Weighted clusters for the spin-1/2 XXZ model on the body-centred cubic lattice, Δ = −0.25

Spins 1/2 sit on the infinite body-centred cubic lattice. Its 3D cell has one site (A), and A(1,0,0) is A shifted by (1,0,0) cells. Each cell's four bonds are equivalent, with J = 1: A–A(1,0,0), A–A(0,1,0), A–A(0,0,1), A–A(1,1,1).
H = Σ J (SˣᵢSˣⱼ + SʸᵢSʸⱼ + Δ SᶻᵢSᶻⱼ) counts each bond once, with Δ = −0.25 and ħ = 1. Bound the ground-state energy per site, e.

Bounds are rounded outwards (lower ones down, upper ones up). Gaps and percentages come from the printed numbers.

Let t be the mean of ⟨SˣSˣ + SʸSʸ⟩ over the bonds and z that of ⟨SᶻSᶻ⟩ over the bonds. Then e = 4t − z. One bond splits by its total Sᶻ, with levels −0.4375, 0.5625, −0.0625. Term by term, e ≥ −4 × 0.4375 = −1.7500.

Any state bounds e from above. These repeat a unit along the given cell vectors, perhaps with commuting or disjoint gates on top, so that interval arithmetic can evaluate them on the infinite lattice.
optimized unit | repeated by | e ≤
two unentangled spins | (1,1,0) (1,0,1) (0,1,1) | −1 + 10⁻⁶
two spins with 8 commuting gates exp(−iθSᶻSᶻ), one a bond, in local axes | (1,1,0) (1,0,1) (0,1,1) | −1.0198
one 16-site cluster | (2,2,0) (2,0,2) (0,2,2) | −1.0103
one 16-site cluster joined by four 4-site gates | (2,2,0) (2,0,2) (0,2,2) | −1.0156

For Anderson's cluster bound, spread one cell's total couplings, 4 for t and −1 for z, over the matching terms in a cluster, to make an operator W. Averaged over its symmetry copies, ⟨W⟩ = e in the ground state, so e ≥ λ for its lowest eigenvalue λ. The weights can be tuned, and other terms added with weights that cancel over equivalent places, since neither changes that average. These are six of 43 clusters tried with tuned weights, each the best trade-off of bound and simplicity in its size range, except V, picked as a weaker contrast:
I, A with four of its eight neighbours: A, A(−1,0,0), A(0,−1,0), A(0,0,−1), A(1,1,1)
II, A with six of its eight neighbours: A, A(0,−1,0), A(0,0,−1), A(1,1,1), A(0,1,0), A(0,0,1), A(−1,−1,−1)
III, A with its eight neighbours: A, A(1,0,0), A(−1,0,0), A(0,1,0), A(0,−1,0), A(0,0,1), A(0,0,−1), A(1,1,1), A(−1,−1,−1)
IV, A with its eight neighbours and three further sites: A, A(−1,0,0), A(1,0,0), A(0,−1,0), A(0,0,−1), A(1,1,1), A(0,1,0), A(0,0,1), A(−1,−1,−1), A(−1,−1,0), A(−1,0,−1), A(0,1,1)
V, a bond with eight of its 14 neighbours and two further sites: A, A(1,0,0), A(−1,0,0), A(2,0,0), A(−2,0,0), A(3,0,0), A(0,−1,0), A(0,0,−1), A(1,1,0), A(1,0,1), A(0,−1,−1), A(1,1,1)
VI, a bond with twelve of its 14 neighbours: A, A(1,0,0), A(0,−1,0), A(0,0,−1), A(1,1,0), A(1,0,1), A(0,−1,−1), A(1,1,1), A(0,1,0), A(0,0,1), A(1,−1,0), A(1,0,−1), A(−1,−1,−1), A(2,1,1)

The table has certified lower bounds on e, with the number of free weights in brackets. The gap is from a row's best bound to the best trial state's energy, relative to that energy's magnitude, 1.0198.
cluster | sites | bonds | equal weights | tuned weights | added pair terms | added four-site terms | gap | seconds
I | 5 | 4 | −1.1639 | none free | none free | none free | 14% | <0.1
II | 7 | 6 | −1.1138 | none free | none free | none free | 9.2% | 0.1
III | 9 | 8 | −1.0873 | none free | none free | none free | 6.6% | 0.3
IV | 12 | 20 | −1.0928 | −1.0752 (12) | −1.0709 (32) | not run | 5.0% | 4
V | 12 | 17 | −1.1326 | −1.0889 (8) | −1.0839 (16) | −1.0834 (80) | 6.2% | 44
VI | 14 | 25 | −1.0853 | −1.0652 (8) | −1.0652 (18) | not run | 4.5% | 8
On VI, tuned weights close 31% of the gap from −1.0853 and added pair terms none.

Number the sites of VI from 1 to 14. Each row's terms share its weight evenly.
for | terms | equal weight | mean in a ground state of that W | tuned weight
t | 1–2 | 0.16 | −0.261 | 2.8
t | 1–3, 1–4, 1–8, 2–5, 2–6, 2–7 | 0.96 | −0.265 | 0.8
t | 1–9, 1–10, 1–13, 2–11, 2–12, 2–14 | 0.96 | −0.278 | 0.7
t | 3–6, 3–7, 4–5, 4–7, 5–8, 6–8 | 0.96 | −0.276 | 0
t | 3–11, 4–12, 5–9, 6–10, 7–13, 8–14 | 0.96 | −0.306 | −0.3
z | 1–2 | −0.04 | −0.019 | −2.5
z | 1–3, 1–4, 1–8, 2–5, 2–6, 2–7 | −0.24 | −0.025 | 0.6
z | 1–9, 1–10, 1–13, 2–11, 2–12, 2–14 | −0.24 | −0.034 | 0.6
z | 3–6, 3–7, 4–5, 4–7, 5–8, 6–8 | −0.24 | −0.036 | 0
z | 3–11, 4–12, 5–9, 6–10, 7–13, 8–14 | −0.24 | −0.059 | 0.3
Equal weights let t be −0.306 on 3–11 but −0.261 on the equivalent 1–2. Tuning gives these two terms the weights −0.050 and 2.8, and both means become −0.273 in a mixture of the tuned W's lowest states. For total Sᶻ = 0, 1, 2, 3, 4, W's lowest levels are −1.0654, −1.0626, −1.0539, −1.0383, −1.0140, and no other sector goes below the least of them. With these rounded weights, interval Cholesky factorization proves W ≥ −1.0655, so e ≥ −1.0655. The table's −1.0652 comes from a separate certificate, with the weights tuned to seven decimals.

The best lower bound is the table's entry for VI with tuned weights, whose certificate isn't printed. So −1.0652 ≤ e ≤ −1.0198, which is 0.0198 to 0.0652 below the unentangled state's −1. Quantum Monte Carlo on 1000 sites at temperature 1/40 gives an uncertified −1.0246 ± 0.0004, 89% of the way from the lower bound to the upper.
uncertified mean | optimum of cluster VI | best trial state | difference × coefficient in e
t | −0.2725 | −0.2582 | 0.0572
z | −0.0249 | −0.0131 | −0.0118
The last column adds up to 0.0454, which is cluster VI's gap.

Retuning cluster IV, without added terms, at other values of Δ gives these bounds, beside its uncertified means:
Δ | e ≥ | t | z
−0.85 | −1.0141 | −0.27 | −0.02
−0.65 | −1.0333 | −0.27 | −0.02
−0.45 | −1.0536 | −0.28 | −0.03
−0.05 | −1.0982 | −0.28 | −0.03
0.15 | −1.1227 | −0.28 | −0.03
0.55 | −1.1772 | −0.27 | −0.04
Used as a trial state at another Δ, the original ground state has energy e + (4z)(Δ + 0.25), which can't be below that row's bound. Since e ≤ −1.0198, Δ = 0.55 gives z ≥ (−1.1772 + 1.0198)/3.2 ≥ −0.050 and Δ = −0.85 gives z ≤ (−1.0141 + 1.0198)/(−2.4) ≤ −0.002.